LiHe⁴⁺ at a bond length of 6, lowest π state: a moment bootstrap for the energy, and which identities to add

An electron moves around two fixed nuclei on the z axis: A, of charge 3, at z = −3, and B, of charge 2, at z = 3. Its distances are a from A and b from B. E is the lowest level with angular momentum 1 about the z axis. In atomic units, without the constant Coulomb energy between A and B,
  H = −∇²/2 + V, with V = −3/a − 2/b.
A large variational calculation gives E ≈ −1.45503 (computed), and the continuum for this symmetry starts at 0. The task is to prove a lower bound without a basis set.

Use the prolate spheroidal coordinates λ = (a + b)/6 and μ = (a − b)/6, and let p = λ² − μ², so that λ ≥ 1, −1 ≤ μ ≤ 1 and V = μ/(3p) − 5λ/(3p). The lowest state is unique and has no nodes beyond those that its symmetry forces, so it is χ times a function of λ and μ, where χ = x + iy. As ∇²χ = 0, ∇²(χf) = χΔf, where Δf = ∇²f + 2∇χ·∇f/χ. Then
  |∇λ|² = (λ² − 1)/(9p), |∇μ|² = (1 − μ²)/(9p), ∇λ·∇μ = 0, Δλ = 4λ/(9p), Δμ = −4μ/(9p).

Let ψ be the lowest state, ⟨X⟩ the mean of X with weight |ψ|², and g = ∇ ln(ψ/χ). For any function f, ⟨f(H − E)⟩ = 0, which after integrating by parts reads
  ⟨f|g|²/2 + f(V − E) − Δf/4⟩ = 0.
For any vector field Y, integrating by parts gives
  ⟨Y·g + div Y/2⟩ = 0,
where div includes the weight |χ|², so that div(h∇v) = ∇h·∇v + hΔv. Here Y and ∇f must stay bounded near the charges, have no jumps, and grow at most like a power, so that no boundary term is left. The bootstrap keeps a few of these identities, forgets that they come from a wave function, and allows any probability distribution of the configuration and of g that satisfies them. The bound is the lowest energy of any allowed distribution. An identity that this distribution already satisfies can't improve it alone. One that it violates may not either, if other distributions tie with it. To prove a bound, add the identities with multipliers, so that f and Y become sums. Completing the square in g gives
  ⟨f(V − E) − Δf/4 + div Y/2 − |Y|²/(2f)⟩ ≤ 0, provided that f ≥ 0.
So if the function in these brackets is nowhere negative with E₀ in place of E, then (E − E₀)⟨f⟩ ≥ 0, and E ≥ E₀. “Proved” means that this was verified rigorously for all configurations by Bernstein subdivision. Proved bounds are rounded down, and the gaps and their percentages come from the bounds and E as printed. Limits are for ε → 0⁺, and a vanishing probability can still add to a mean that is large there. The distributions are rounded, so they meet even the kept identities only to within about 3% of their terms.

Each round scans a list of 21 simple identities for single additions, taking each f with its matching Y. It also looks for groups, by adding all the identities up to some degree and, if they gain, dropping the least useful in turn. It sets aside additions that gain too little, are numerically doubtful, or would bring more than 6 new identities or 17 in all. Of the rest it keeps the one with the largest estimate of ln(old gap/new gap)/(n + 1), even if another has a better bound. Here n is the number of identities added, and the gap is to the computed E. Any other additions shown are picked afterwards, and only if their bounds are worse and don't nearly tie. The tests on the distributions also come afterwards, and play no part in the choice.

Start with (1) and (2):
  (1) f = 1: ⟨|g|²⟩/2 + ⟨μ/p⟩/3 − 5⟨λ/p⟩/3 − E = 0.
  (2) Y = ∇λ: ⟨∇λ·g⟩ + 2⟨λ/p⟩/9 = 0.
With f = 1 and Y = 9∇λ, E ≥ −4.5 is proved, which leaves a gap of 3.0 to the computed E.
The allowed distribution with the lowest energy is about this one (computed), which no wave function has:
  probability 1 at λ = 1/ε + 1, μ = 0 (far away, in the midplane), with g = −9∇λ
  probability 9ε at λ = 1, μ = ε − 1 (at A), with g = −9∇λ

Round 1. Some of the candidate identities, tested on this distribution with E = −4.5:
  (3) Y = ∇μ: ⟨∇μ·g⟩ − 2⟨μ/p⟩/9 = 0.
    Here the left side is 0 + 1.00 ≈ 1.00.
  (4) Y = λ∇μ: ⟨λ∇μ·g⟩ − 2⟨λμ/p⟩/9 = 0.
    Here the left side is 0 + 1.00 ≈ 1.00.
  (5) f = μ: ⟨μ|g|²⟩/2 + ⟨μ/p⟩/9 − 5⟨λμ/p⟩/3 + ⟨μ²/p⟩/3 − E⟨μ⟩ = 0.
    Here the left side is 0 − 0.50 + 7.50 + 1.50 + 0 ≈ 8.50.
  (6) Y = μ∇λ: ⟨μ∇λ·g⟩ + 2⟨λμ/p⟩/9 = 0.
    Here the left side is 0 − 1.00 ≈ −1.00.
  (7) Y = μ∇μ: ⟨μ∇μ·g⟩ + ⟨1/p⟩/18 − 5⟨μ²/p⟩/18 = 0.
    Here the left side is 0 + 0.25 − 1.25 ≈ −1.00.
  (8) f = λ: ⟨λ|g|²⟩/2 − ⟨λ/p⟩/9 − 5⟨λ²/p⟩/3 + ⟨λμ/p⟩/3 − E⟨λ⟩ = 0.
    Here the left side tends to +∞.
  (9) Y = λ∇λ: ⟨λ∇λ·g⟩ + 5⟨λ²/p⟩/18 − ⟨1/p⟩/18 = 0.
    Here the left side tends to −∞.
Adding identities to those kept so far would give (computed):
  (3): E ≥ −3.1
  (4): E ≥ −3.3
  (5) and (6): E ≥ −4.3
  (7): E ≥ −1.6
  (8) and (9): E ≥ −4.3
Keep (7). With f = 1 and Y = 4.9∇λ − 5μ∇μ, E ≥ −1.57 is proved, which leaves a gap of 0.11.
The allowed distribution with the lowest energy is about this one (computed), which no wave function has:
  probability 1 at λ = 1.225, μ = −0.81 (1.2 from A), with g = −4.9∇λ − 4.05∇μ

Round 2. Some of the candidate identities, tested on this distribution with E = −1.57:
  (8) as above.
    Here the left side is 1.42 − 0.16 − 2.96 − 0.39 + 1.92 ≈ −0.17.
  (9) as above.
    Here the left side is −0.395 + 0.494 − 0.066 ≈ 0.033.
  (6) as above.
    Here the left side is 0.261 − 0.261 ≈ 0.000.
  (3) as above.
    Here the left side is −0.183 + 0.213 ≈ 0.030.
  (5) as above.
    Here the left side is −0.94 − 0.11 + 1.96 + 0.26 − 1.27 ≈ −0.10.
Adding identities to those kept so far would give (computed):
  (8) and (9): E ≥ −1.567
  (6): no gain (meaning under about 1% of what is left to gain)
  (3), (5) and (6): E ≥ −1.470
  (3): E ≥ −1.521
Keep (3), (5) and (6). Leaving one of them out would give, for example (computed):
  (3) and (6) alone: E ≥ −1.521
  (3) and (5) alone: E ≥ −1.521
With f = 1 − 0.79μ and Y = (4.68 − 3.7μ)∇λ + (2.9 − 4.63μ)∇μ, E ≥ −1.4706 is proved, which leaves a gap of 0.016.
The allowed distribution with the lowest energy is about this one (computed), which no wave function has:
  probability 0.85 at λ = 1.236, μ = −0.8 (1.3 from A), with g = −4.68∇λ − 4.05∇μ
  probability 0.15 at λ = 1.236, μ = 0.77 (1.4 from B), with g = −4.67∇λ + 1.7∇μ

Round 3. Some of the candidate identities, tested on this distribution with E = −1.4706:
  (10) Y = μ²∇λ: ⟨μ²∇λ·g⟩ + 2⟨λμ²/p⟩/9 = 0.
    Here the left side is −0.194 + 0.194 ≈ 0.000.
  (11) Y = μ²∇μ: ⟨μ²∇μ·g⟩ + ⟨μ/p⟩/9 − ⟨μ³/p⟩/3 = 0.
    Here the left side is −0.092 − 0.071 + 0.139 ≈ −0.024.
  (8) as above.
    Here the left side is 1.29 − 0.15 − 2.85 − 0.26 + 1.82 ≈ −0.15.
  (9) as above.
    Here the left side is −0.379 + 0.474 − 0.062 ≈ 0.033.
  (4) as above.
    Here the left side is −0.176 + 0.176 ≈ 0.000.
Adding identities to those kept so far would give (computed):
  (10): no gain
  (11): E ≥ −1.4648
  (8) and (9): E ≥ −1.4693
  (4): no gain
Keep (11). With f = 1 − 0.64μ and Y = (4.66 − 3μ)∇λ + (3.09 − 4.2μ − 0.4μ²)∇μ, E ≥ −1.465 is proved, which leaves a gap of 0.010.
The allowed distribution with the lowest energy is about this one (computed), which no wave function has:
  probability 0.824 at λ = 1.237, μ = −0.7 (1.6 from A), with g = −4.67∇λ − 4.03∇μ
  probability 0.15 at λ = 1.24, μ = −1 (on the axis, 0.72 from A), with g = −4.67∇λ − 4.2∇μ
  probability 0.026 at λ = 1.237, μ = 0.76 (1.4 from B), with g = −4.63∇λ + 0.65∇μ

Round 4. Some of the candidate identities, tested on this distribution with E = −1.465:
  (8) as above.
    Here the left side is 1.33 − 0.15 − 2.80 − 0.34 + 1.81 ≈ −0.15.
  (9) as above.
    Here the left side is −0.375 + 0.467 − 0.061 ≈ 0.031.
  (4) as above.
    Here the left side is −0.223 + 0.224 ≈ 0.001.
  (10) as above.
    Here the left side is −0.189 + 0.188 ≈ −0.001.
  (12) f = λ³: ⟨λ³|g|²⟩/2 + ⟨λ/p⟩/6 − ⟨λ³/p⟩/2 − 5⟨λ⁴/p⟩/3 + ⟨λ³μ/p⟩/3 − E⟨λ³⟩ = 0.
    Here the left side is 2.03 + 0.23 − 1.04 − 4.30 − 0.51 + 2.78 ≈ −0.81.
  (13) Y = λ³∇λ: ⟨λ³∇λ·g⟩ + 7⟨λ⁴/p⟩/18 − ⟨λ²/p⟩/6 = 0.
    Here the left side is −0.57 + 1.00 − 0.28 ≈ 0.15.
Adding identities to those kept so far would give (computed):
  (4), (8) and (9): E ≥ −1.4613
  (10): no gain
  (12) and (13): no gain
  (4): no gain
Keep (4), (8) and (9). Leaving one of them out would give, for example (computed):
  (8) and (9) alone: E ≥ −1.4646
  (4) and (8) alone: no gain
With f = 1 + 2.4λ − 1.517μ and Y = (3.623 + 12.3λ − 8.3μ)∇λ + (−3.1 + 12λ − 14.772μ − 3.2μ²)∇μ, E ≥ −1.4616 is proved, which leaves a gap of 0.0066.
The allowed distribution with the lowest energy is about this one (computed), which no wave function has:
  probability 0.831 at λ = 1.222, μ = −0.7 (1.6 from A), with g = −4.9∇λ − 4.07∇μ
  probability 0.11 at λ = 1.24, μ = −1 (on the axis, 0.72 from A), with g = −4.95∇λ − 4.25∇μ
  probability 0.036 at λ = 1.3, μ = −1 (on the axis, 0.90 from A), with g = −4.95∇λ − 4.27∇μ
  probability 0.014 at λ = 2.1, μ = 1 (on the axis, 3.3 from B), with g = −4.68∇λ − 0.91∇μ
  probability 0.009 at λ = 1, μ = 0.79 (between A and B, 0.63 from B), with g = −4.25∇λ + 2.17∇μ
  probability 0.055ε at λ = 1, μ = ε − 1 (at A), with g = −4.93∇λ − 4.16∇μ
  probability 0.042ε at λ = 1/ε + 1, μ = 0 (far away, in the midplane), with g = −5.13∇λ − 5∇μ

Round 5. Some of the candidate identities, tested on this distribution with E = −1.4616:
  (10) as above.
    Here the left side is −0.197 + 0.193 ≈ −0.004.
  (14) f = λμ: ⟨λμ|g|²⟩/2 + ⟨λμ²/p⟩/3 − 5⟨λ²μ/p⟩/3 − E⟨λμ⟩ = 0.
    Here the left side is −1.01 + 0.29 + 2.10 − 1.25 ≈ 0.13.
  (15) Y = λμ∇λ: ⟨λμ∇λ·g⟩ + 5⟨λ²μ/p⟩/18 − ⟨μ/p⟩/18 = 0.
    Here the left side is 0.276 − 0.350 + 0.047 ≈ −0.027.
  (16) f = μ²: ⟨μ²|g|²⟩/2 − ⟨1/p⟩/18 + 5⟨μ²/p⟩/18 − 5⟨λμ²/p⟩/3 + ⟨μ³/p⟩/3 − E⟨μ²⟩ = 0.
    Here the left side is 0.67 − 0.06 + 0.20 − 1.45 − 0.18 + 0.84 ≈ 0.02.
  (17) Y = λ²∇μ: ⟨λ²∇μ·g⟩ − 2⟨λ²μ/p⟩/9 = 0.
    Here the left side is −0.283 + 0.280 ≈ −0.003.
  (12) as above.
    Here the left side tends to +∞.
  (13) as above.
    Here the left side tends to −∞.
Adding identities to those kept so far would give (computed):
  (10): E ≥ −1.4611
  (14) and (15): E ≥ −1.4607
  (10) and (16): E ≥ −1.4604
  (17): no gain
  (12) and (13): E ≥ −1.4583
Keep (12) and (13). With f = 1 − 0.006λ − 0.632μ + 0.008λ³ and Y = (4.084 + 0.49λ − 3μ)∇λ + (2.8 + 0.2λ − 4.33μ − 0.5μ²)∇μ, E ≥ −1.4585 is proved, which leaves a gap of 0.0035.
The allowed distribution with the lowest energy is about this one (computed), which no wave function has:
  probability 0.499 at λ = 1.142, μ = −0.7 (1.3 from A), with g = −4.66∇λ − 4.02∇μ
  probability 0.34 at λ = 1.475, μ = −0.71 (2.3 from A), with g = −4.73∇λ − 4.04∇μ
  probability 0.074 at λ = 1.5, μ = −1 (on the axis, 1.5 from A), with g = −4.74∇λ − 4.2∇μ
  probability 0.065 at λ = 1.14, μ = −1 (on the axis, 0.42 from A), with g = −4.67∇λ − 4.19∇μ
  probability 0.013 at λ = 2.1, μ = 0.8 (3.9 from B), with g = −4.88∇λ + ∇μ
  probability 0.009 at λ = 1, μ = 0.78 (between A and B, 0.66 from B), with g = −4.39∇λ + 1.34∇μ

Round 6. Some of the candidate identities, tested on this distribution with E = −1.4585:
  (16) as above.
    Here the left side is 0.63 − 0.06 + 0.19 − 1.41 − 0.18 + 0.83 ≈ 0.00.
  (15) as above.
    Here the left side is 0.295 − 0.350 + 0.046 ≈ −0.009.
  (17) as above.
    Here the left side is −0.279 + 0.280 ≈ 0.001.
  (10) as above.
    Here the left side is −0.187 + 0.189 ≈ 0.002.
Adding identities to those kept so far would give (computed):
  (17): no gain
  (10), (15) and (16): E ≥ −1.4572
Keep (10), (15) and (16). Leaving one of them out would give, for example (computed):
  (15) and (16) alone: E ≥ −1.4579
  (10) and (16) alone: E ≥ −1.4576
With f = 1 + 0.03λ − 0.501μ − 0.23μ² + 0.003λ³ and Y = (4.42 + 0.47λ − 2.2μ − 0.11λμ − 1.2μ² − 0.014λ³)∇λ + (3.33 − 0.04λ − 4.061μ − 1.6μ²)∇μ, E ≥ −1.4574 is proved, which leaves a gap of 0.0024.
One more round was tried, but did not end in a better proved bound.

With 15 identities, the gap is 0.078% of the first one, and 0.16% of the binding energy.